An infinite flat honeycomb sheet of GaBi, with a cell of 8.5 bohr and model ions

The sheet has two axes of 8.5 bohr at 120°, and each cell holds Ga at (1/3, 2/3, 0) and Bi at (2/3, 1/3, 0), given as two fractions of those axes and a height z in bohr. The atoms are clamped model ions, with Z = 3, r_c = 1 for Ga, and Z = 5, r_c = 1.1 for Bi. They repel as point charges, and attract an electron by −Z[erf(2r/r_c + 2) + erf(2r/r_c − 2)]/2r. Electrons, N = 8 per cell, move in all of three-dimensional space with kinetic energy p²/2 and repulsion 1/r (atomic units). Bound the ground-state energy per cell, e, in the limit of large periodic supercells.

Bounds are rounded outwards (lower ones down, upper ones up). Gaps and percentages come from the printed numbers.

From below. Replace the repulsion by erf(r/s)/r with s = 2, which is smaller and has a positive Fourier transform. Its energy then lies above its tangent at any reference charge (Onsager). Neutralize each ion by Gaussian clouds ∝ exp(−r²/w²), with the charges Ga 3 (w = 2.3); Bi 5 (w = 2.1). The electrons become independent, and a cloud of charge q adds q erf(r/√(w² + s²))/r to its ion's potential, which makes it short-ranged:

r | 0.6 | 1 | 2 | 4 | 6
Ga | 0.45 | −0.43 | −0.53 | −0.048 | −0.0027
Bi | 1.1 | −0.12 | −0.80 | −0.064 | −0.0029

The constants per cell are −N/(s√π) = −2.257 for the electrons' self-energy, −5.269 for the clouds', and 0.570 from the leftover repulsions Σqq′ erfc(d/√(w² + w′² + s²))/d between sites at distance d. They come from these pairs, at unrounded d:

pair | d | number per cell | energy
Ga–Bi | 4.907 | 3 | 0.557
Ga–Ga | 8.500 | 3 | 0.005
Bi–Bi | 8.500 | 3 | 0.007
others | – | – | 0.0008

Neumann walls can only lower the levels, so cut space at a centred slab of thickness 12. Outside it the potential exceeds −0.0056, so nothing there lies below the Fermi level, −0.116. Each screened ion's potential is negative from the walls on, so adding its mirror images lowers the potential inside and makes it periodic. Those bands are certified with 1495 cosine and plane waves, where a Schur complement for the others costs 0.0012, and on 100 k-points, where concavity in k costs 0.0097. With both allowances they sum to at least −2.200, and the occupied ones, with all but the farthest waves' part of that complement, are:

band | parity | near k = 0 | sampled range | electrons | energy
1 | even in z | −0.476 | −0.476 to −0.421 | 2 | −0.888
2 | even in z | −0.174 | −0.352 to −0.174 | 2 | −0.618
3 | even in z | −0.174 | −0.237 to −0.174 | 2 | −0.414
4 | odd in z | −0.164 | −0.164 to −0.114 | 1.86 | −0.252
5 | even in z | −0.158 | −0.158 to 0.005 | 0.14 | −0.017
The energies total −2.189. Concavity, the farthest waves and rounding take off another 0.011.

From above. Take Bloch orbitals that vanish on the walls (1374 waves, periodic parts frozen around each of 25 k-points). Confining the electric field to the slab can only raise its energy (Thomson), which bounds the electrostatics by an Ewald sum over mirror images, whose cores only repel. The freezing damps exchange at separation r by no more than a factor 1 − (r/20)², and what lies beyond is negative and dropped.

trial state | kinetic | ions and Hartree ≤ | exchange ≤ | e ≤ | time
unpolarized | 2.396 | −7.943 | −1.817 | −7.36 | 9 s

The lower bound depends on the clouds as follows, each with its own s. The sums list the three constants in the order above, and gaps are relative to the trial state's exchange energy.

clouds | s | constants + bands | e ≥ | gap to −7.36, over 1.817 | time
points (w = 0) | 2.8 | −1.612 − 6.851 + 0.121 − 1.703 | −10.05 | 148% | 5 s
Ga 3 (w = 2.3); Bi 5 (w = 2.1) | 2 | −2.257 − 5.269 + 0.570 − 2.200 | −9.16 | 99% | 4 s
Ga 1.7 (w = 2) + 1.3 (w = 2.8); Bi 5 (w = 2.1) | 2 | −2.257 − 5.252 + 0.609 − 2.256 | −9.16 | 99% | 5 s

At fixed clouds, s trades two losses, measured here in the best trial state: the dropped repulsion erfc(r/s)/r, mirror images included, and the energy of the density's fluctuations about its mean.

s | dropped repulsion | fluctuations | constants + bands | e ≥
0.9 | 0.160 | 3.34 | −5.015 − 6.050 + 0.298 − 0.476 | −11.25
1.4 | 0.392 | 1.70 | −3.224 − 5.730 + 0.391 − 0.995 | −9.56
2 | 0.806 | 0.915 | −2.257 − 5.269 + 0.570 − 2.200 | −9.16
2.5 | 1.25 | 0.604 | −1.805 − 4.871 + 0.785 − 3.450 | −9.35
3 | 1.76 | 0.425 | −1.505 − 4.489 + 1.061 − 4.824 | −9.76

The walls can also be moved in. The spreads are the electrons' uncertified rms z.

slab | potential outside ≥ | e ≥ (Neumann) | spread | e ≤ (Dirichlet) | spread
7 | −0.22 | −9.44 | some at the floor | −7.01 | 1.29
10 | −0.028 | −9.18 | 1.60 | −7.33 | 1.53
12 | −0.0056 | −9.16 | 1.57 | −7.36 | 1.59

So −9.16 ≤ e ≤ −7.36, a gap of 0.225 per electron. Per cell it is 99% of the trial exchange energy and 24% of the upper bound's size. Narrowing the slab to 7 costs 0.28 below and 0.35 above, and there the proved floor outside, which is not sharp, limits the Fermi level. At s = 2 the two losses make up 44.8% and 50.8% of the gap, and the band sum's allowances 0.6%, which leaves 3.8% for the rest.